The low levels of an electron and 4 charges in a centred triangle

Nucleus 1 (charge 6) is at (0,0,0); nuclei 2–4 (charge 0.25) are at height z = 0, 3 from the z axis, at azimuths 0°, 120° and 240°. They are held fixed. An electron in ℝ³, at distances r₁, …, r₄ from them, has H = −½Δ − 6/r₁ − 0.25/r₂ − 0.25/r₃ − 0.25/r₄ in atomic units. Which levels lie below −1.805, and in what order?

Bounds are rounded outwards (lower ones down, upper ones up). Gaps come from the printed bounds.

The point group D₃h makes the sites within {2–4} equivalent. Its 6 symmetry sectors are named here by a function that belongs to each, about the centroid, (s) being the invariant one and φ the azimuth; (x,y) and (xz) are 2-fold. The second level of (s) is called 2(s). One s orbital on each of the 4 sites spans 2×(s) and (x,y), and the 12 p orbitals span (s), 3×(x,y), 2×(z), (xz) and (sin 3φ).

Charge 6 alone has shells at −18, −9/2 and −2, and the others add −0.250 at its site. First-order perturbation theory within each shell is uncertified, and its states, described in brackets, needn't resemble the true ones. Matched to each sector's levels by rank, it puts 1(s) (1s) near −18.25, 1(x,y) (2p) near −4.752, 2(s) (2s) near −4.750, 1(z) (2p) near −4.745, 2(x,y) (mostly 3d) near −2.278, 3(s) (mostly 3s) near −2.265, 3(x,y) (mostly 3p) near −2.243, 1(xz) (3d) near −2.239, 2(z) (3p) near −2.222 and 4(s) (mostly 3d) near −2.221.

By Birman–Schwinger, the levels below −(1.9)²/2 are as many as the eigenvalues above 1.9 of Σ ZᵢPᵢₙ/n, where Zᵢ is site i's charge and Pᵢₙ projects on its shell n of Sturmians (hydrogen orbitals with exponent 1.9) in the inner product of −½Δ + 1.805. Past shell N, replacing 1/n by 0 can only lower that count, and by 1/(N+1) only raise it. The larger count is finite once 6.75/(N+1) < 1.9, from N = 3 on. Interval arithmetic gives these numbers of levels in each sector, and of states in all:
N | (s) | (x,y) | (z) | (xz) | others | states | time
2 | ≥2 | ≥1 | ≥1 | ≥0 | ≥0 | ≥5 | 20 ms
3 | 4 | 3 | 2 | 1 | 0 | 14 | 70 ms
So exactly 14 states, not counting spin, lie below −1.805.

Moving the exponent from 1.9 until a count changes encloses each level E.
level | N=4 (0.2 s) | N=8 (0.4 s) | N=16 (9.3 s) | functions | last gap/(−E)
1(s) | [−18.92, −17.99] | [−18.51, −18.00] | [−18.32, −18.16] | 618 | 0.9%
2(s) | [−4.98, −4.55] | [−4.84, −4.70] | [−4.779, −4.722] | 618 | 1%
3(s) | [−2.39, −2.13] | [−2.301, −2.244] | [−2.279, −2.260] | 618 | 0.8%
4(s) | [−2.32, −2.04] | [−2.241, −2.193] | [−2.229, −2.215] | 618 | 0.6%
1(x,y) | [−4.97, −4.52] | [−4.80, −4.65] | [−4.759, −4.738] | 1086 | 0.4%
2(x,y) | [−2.39, −2.13] | [−2.304, −2.243] | [−2.2843, −2.2756] | 1086 | 0.4%
3(x,y) | [−2.35, −2.10] | [−2.262, −2.200] | [−2.247, −2.235] | 1086 | 0.5%
1(z) | [−4.97, −4.50] | [−4.79, −4.64] | [−4.752, −4.731] | 519 | 0.4%
2(z) | [−2.34, −2.09] | [−2.257, −2.176] | [−2.229, −2.211] | 519 | 0.8%
1(xz) | [−2.33, −2.06] | [−2.249, −2.205] | [−2.2400, −2.2371] | 905 | 0.1%
Of 35 pairs of levels in different sectors, these columns order 19, 20 and 29. N = 16 proves 1(s) < (2(s), 1(x,y), 1(z), not fully ordered) < (2(x,y), 3(s), overlapping) < (3(x,y), 1(xz), overlapping) < (4(s), 2(z), overlapping).

The counts are also what Lehmann's method needs. If (H−λ)(H+1.805) is negative on the span of m independent trial functions of a sector, the top m of its counted levels lie above λ. With Ritz's upper bounds, even-tempered s, p, d and f Gaussians of that symmetry give
1(s) in [−18.25064, −18.24997], 2(s) in [−4.75075, −4.74999], 3(s) in [−2.2700, −2.2677] and 4(s) in [−2.2242, −2.2217] (122 functions, 4.4 s);
1(x,y) in [−4.75267, −4.75226], 2(x,y) in [−2.2834, −2.2811] and 3(x,y) in [−2.2455, −2.2432] (135 functions, 7.9 s);
1(z) in [−4.74578, −4.74530] and 2(z) in [−2.2265, −2.2229] (51 functions, 2.4 s);
1(xz) in [−2.2421, −2.2391] (58 functions, 4.3 s).
Taking the better of each pair of bounds, 1(s) < 1(x,y) < 2(s) < 1(z) < 2(x,y) < 3(s) < 3(x,y) < 1(xz) < (2(z), 4(s), overlapping).

The first excitation, to 1(x,y), costs between 13.4 and 13.5. Among the pairs of levels in different sectors that the first-order estimate orders, these bounds confirm 34 and reverse none.

With all lengths times 0.5, N = 16 gives 1(s) in [−18.523, −18.465], 1(x,y) in [−5.0155, −5.0116], 2(s) in [−5.008, −4.978], 1(z) in [−4.9649, −4.9609], 2(x,y) in [−2.4910, −2.4897], 3(s) in [−2.4306, −2.4260], 3(x,y) in [−2.3786, −2.3745], 1(xz) in [−2.39504, −2.39470], 2(z) in [−2.3365, −2.3317] and 4(s) in [−2.345, −2.328]. So on the way 3(x,y) crosses 1(xz).